Levels of the one-dimensional well sech³(x), from integrals of the potential

On the whole line, H = −d²/dx² − g v(x), with v = sech³(x). Write its levels as −κ², with κ₁ > κ₂ > …. Bound κ₁ for g = 0.4, 1.2, 3.2, 6, 10 and 30, using only integrals of v and its derivatives. Relative errors are in brackets.

Bounds are rounded outwards (lower ones down, upper ones up). Percentages come from the printed numbers.

The Faddeev–Zakharov trace identities say that Σκ = I₁ + m₀, Σκ³ = I₃ − 3m₂, Σκ⁵ = I₅ + 5m₄ and Σκ⁷ = I₇ − 7m₆. The I are the Korteweg–de Vries integrals below, and mₙ = −∫₀^∞ kⁿ ln|t(k)| dk/π, where t is the transmission amplitude. Since |t| ≤ 1, the mₙ are moments of a positive measure, and dropping them gives bounds that alternate in direction.

Here v′ = −3 tanh(x) sech³(x) and v″ = 3(4 tanh²(x) − 1) sech³(x). Over the whole line, and enclosed in interval arithmetic,
∫v = π/2 ≈ 1.5707963
∫v² = 16/15 ≈ 1.0666667
∫v³ = 35π/128 ≈ 0.8590292
∫v⁴ = 512/693 ≈ 0.7388167
∫v′² = 48/35 ≈ 1.371429
∫vv′² = 63π/256 ≈ 0.7731263
∫v″² = 208/35 ≈ 5.942857

I₁ = (1/4)∫gv ≈ 0.3926991g
I₃ = (3/16)∫g²v² ≈ 0.2000000g²
I₅ = (5/32)∫(g³v³ − g²v′²/2) ≈ 0.1342233g³ − 0.1071429g²
I₇ = (35/256)∫(g⁴v⁴ − 2g³vv′² + g²v″²/5) ≈ 0.1010101g⁴ − 0.2114017g³ + 0.1625000g²

For g ≤ 3.2 there is exactly one level: I₁ > 0 requires one, a wall at x = 0 removes at most one, and a validated node count finds none on either side of it. So κ₁ lies above I₁ and I₅^(1/5) (if I₅ > 0), and below I₃^(1/3) and I₇^(1/7). Cauchy–Schwarz does better: m₂² ≤ m₀m₄ raises the lower bound, and m₄² ≤ m₂m₆ lowers the upper one. Errors are measured from the middle of the node count's interval.
- g = 0.4: the four integrals are about 0.157080, 0.0320000, −0.00855257 and 0.0150561. So κ₁ is above 0.157 (40%), and below 0.318 (21%) and 0.550 (110%). Cauchy–Schwarz leaves 0.195 (26%) to 0.295 (13%), and node counting gives 0.2618 < κ₁ < 0.2619.
- g = 1.2: the four integrals are about 0.471239, 0.288000, 0.0776521 and 0.0781524. So κ₁ is above 0.471 (26%) and 0.599 (5.5%), and below 0.661 (4.2%) and 0.695 (9.6%). Cauchy–Schwarz leaves 0.616 (2.9%) to 0.6415 (1.2%), and node counting gives 0.63411 < κ₁ < 0.63412.
- g = 3.2: the four integrals are about 1.25664, 2.04800, 3.30109 and 5.32847. So κ₁ is above 1.256 (1.1%) and 1.269788 (0.0053%), and below 1.269921 (0.0052%) and 1.27000 (0.011%). Cauchy–Schwarz leaves 1.269789 (0.0052%) to 1.269869 (0.0011%), and node counting gives 1.269855 < κ₁ < 1.269856.

With any number of levels, κ₁³ ≤ I₃, κ₁⁷ ≤ I₇ and κ₁² ≥ I₅/I₃. If κ₁³ has to exceed I₃/2, then κ₁⁵ + (I₃ − κ₁³)^(5/3) ≥ I₅ is stronger.
- g = 6: the four integrals are about 2.35619, 7.20000, 25.1351 and 91.0963. So κ₁ is below 1.931 (1.4%) and 1.90515 (0.017%), and above 1.868 (1.9%) and 1.9036 (0.064%). As I₁ exceeds the best upper bound, there are at least two levels. Node counting gives 1.904825 < κ₁ < 1.904826, and numerically κ ≈ 1.905 and 0.6268, whose cubes make up 99% of I₃.
- g = 10: the four integrals are about 3.92699, 20.0000, 123.509 and 814.949. So κ₁ is below 2.72 (4.5%) and 2.6055 (0.14%), and above 2.48 (4.7%) and 2.601910 (0.00044%). As I₁ exceeds the best upper bound, there are at least two levels. Node counting gives 2.601921 < κ₁ < 2.601922, and numerically κ ≈ 2.6019 and 1.3360, whose cubes make up all but at most 0.01% of I₃.
- g = 30: the four integrals are about 11.7810, 180.000, 3527.60 and 76256.6. So κ₁ is below 5.65 (15%) and 4.983 (1.8%), and above 4.42 (9.7%). As I₁ exceeds twice the best upper bound, there are at least three levels. Node counting gives 4.8943 < κ₁ < 4.8944, and numerically κ ≈ 4.8944, 3.6461, 2.3622 and 1.0240, whose cubes make up 99.98% of I₃.